Closed-form bounds for a C₁₄H₁₄ hydrocarbon with one hexagon in the Hubbard model

The molecule is C₁₄H₁₄, with the SMILES C=CC=CC=Cc1cccc(C=C)c1. Its 14 carbons, numbered in that order, have one π orbital each, and the 14 bonds are 1–2–…–13, 7–14 and 11–14. The Hamiltonian is H = −t Σ hᵢⱼ + U Σ nᵢ↑nᵢ↓, where hᵢⱼ = Σσ (c†ᵢσ cⱼσ + h.c.) hops along a bond. Here t = 1 and U = 2.4, so energies are in units of t.

We bracket E₀, the lowest energy of this finite lattice model with 14 π electrons, from the bond graph and its spectrum. Working figures are rounded, while bounds come from interval arithmetic.

Bounds are rounded outwards (lower ones down, upper ones up), and working figures to the nearest. Gaps and percentages come from the printed bounds, and a percentage after “at least” is rounded down.

The graph is bipartite, with the seven atoms 1, 3, 5, 7, 9, 11 and 13 on one sublattice and seven on the other, so by Lieb's theorem the ground state has spin 0. Its adjacency matrix A has no zero eigenvalues, and the eigenvalues are ±x, where y = x² solves y⁷ − 14y⁶ + 75y⁵ − 196y⁴ + 263y³ − 174y² + 49y − 4 = 0. So x = 2.2332, 1.8333, 1.5643, 1.2724, 1, 0.6729 and 0.3647. Dropping the repulsion gives E₀ ≥ −2Σx ≥ −17.882.

At half filling the repulsion equals 1.2Σ(nᵢ − 1)². Give each atom all of its repulsion and half of each hop. Its d neighbours act as one orbital with hopping √d/2, so that star's lowest energy is 0.6 − √(0.36 + d). With two of degree 1, 10 of degree 2 and two of degree 3, E₀ ≥ −2×0.5662 − 10×0.9363 − 2×1.2331 = −12.9616.

Langer and Mattis's bound splits H − 8.4 by spin, into two copies of Tσ + 0.6Σsᵢ(nᵢσ − ½), where Tσ is one spin's hopping and sᵢ = 2nᵢ,−σ − 1 = ±1 is conserved. With s the diagonal matrix of those signs, each is at least −½tr√(A² + 0.36 − 0.6(As + sA)). Changing sign on one sublattice reverses only the last term, so by concavity it can be dropped:
E₀ ≥ 8.4 − tr√(A² + 0.36) ≈ 8.4 − 2(2.3124 + 1.9290 + 1.6754 + 1.4068 + 1.1662 + 0.9016 + 0.7021) = −11.7870, and the certified bound is E₀ ≥ −11.787.

Counting closed walks avoids the eigenvalues. From tr A² = 28, Jensen's inequality gives E₀ ≥ 8.4 − 14√(2 + 0.36) ≥ −13.108. The graph has 14 bonds, 16 two-bond paths, 18 three-bond paths, two three-armed stars and one 6-cycle, so tr A⁴ = 2×14 + 4×16 = 92 and tr A⁶ = 2×14 + 12×16 + 6×18 + 12×2 + 12×1 = 364. The Gauss rule with these moments of y = x² has nodes at the roots of 7y² − 35y + 24, 0.8203 and 4.1797, with weights 9.0837 and 4.9163. It can only overestimate √(y + 0.36), whose fourth derivative is negative, so E₀ ≥ −11.944, which recovers 88% of the 1.321 that Jensen lost.

For upper bounds, let the two spins fill the negative levels of −A with opposite staggered potentials ±Δ. At Δ = 0.5, with ω = √(x² + Δ²), each eigenvalue ±x contributes −x²/ω to the hopping energy and Δ/ω to the total staggered moment.

x | eigenvalues | ω | x²/ω | Δ/ω
2.2332 | 2 | 2.2885 | 2.1792 | 0.2185
1.8333 | 2 | 1.9003 | 1.7687 | 0.2631
1.5643 | 2 | 1.6423 | 1.4900 | 0.3045
1.2724 | 2 | 1.3671 | 1.1843 | 0.3657
1.0000 | 2 | 1.1180 | 0.8945 | 0.4472
0.6729 | 2 | 0.8383 | 0.5401 | 0.5964
0.3647 | 2 | 0.6189 | 0.2149 | 0.8079

The hopping energy is −16.5434, and the moment per atom is m = 0.42904. Each atom's double occupancy is (1 − mᵢ²)/4, and uneven moments only lower the total, so this spin-density wave's repulsion is at most 8.4(1 − m²) ≈ 6.8538, and E₀ ≤ −9.689. A self-consistent unrestricted determinant reaches −9.744, with |n↑ − n↓| = 0.67 (1), 0.60 (13), 0.52 (6), 0.50 (3), 0.48 (4), 0.46 (12), 0.45 (2, 5), 0.44 (14), 0.41 (8), 0.40 (10), 0.34 (9), 0.30 (11) and 0.29 (7) on the atoms in brackets.

The free determinant Φ can also be mixed with Σ(nᵢ↑ − ½)(nᵢ↓ − ½)Φ. Φ's bond orders pᵢⱼ = (sign A)ᵢⱼ are 0.864 (1–2), 0.492 (2–3), 0.763 (3–4), 0.520 (4–5), 0.777 (5–6), 0.445 (6–7), 0.589 (7–8), 0.606 (7–14), 0.675 (8–9), 0.667 (9–10), 0.600 (10–11), 0.404 (11–12), 0.625 (11–14) and 0.912 (12–13). Before rounding, they have Σp⁴ = 3.171 over all pairs and Σp³ = 4.224 over bonds. By Wick's theorem the new state has norm² v = (14 + 2×3.171)/16 = 1.271, and lies (17.882 + 2×4.224)/(4v) = 5.179 above Φ. This two-state mixture has about −9.482 + 2.5895 − √(2.5895² + 5.76v), and gives E₀ ≤ −10.637.

With the two-state mixture, −11.787 ≤ E₀ ≤ −10.637, a gap of 11% of that state's binding energy from separate atoms. A matrix-product state of bond dimension 200 reaches −11.058, so at least 36% of that gap is on the upper side. The ground state is also a trial state at any other U′, with energy E₀ + (U′ − 2.4)D, where D = Σ⟨nᵢ↑nᵢ↓⟩. Langer and Mattis's bound is −14.839 at U′ = 1 and −8.801 at U′ = 4.5, so (−8.801 + 11.058)/2.1 ≤ D ≤ (−11.058 + 14.839)/1.4. The mean double occupancy D/14 therefore lies between 0.076 and 0.193.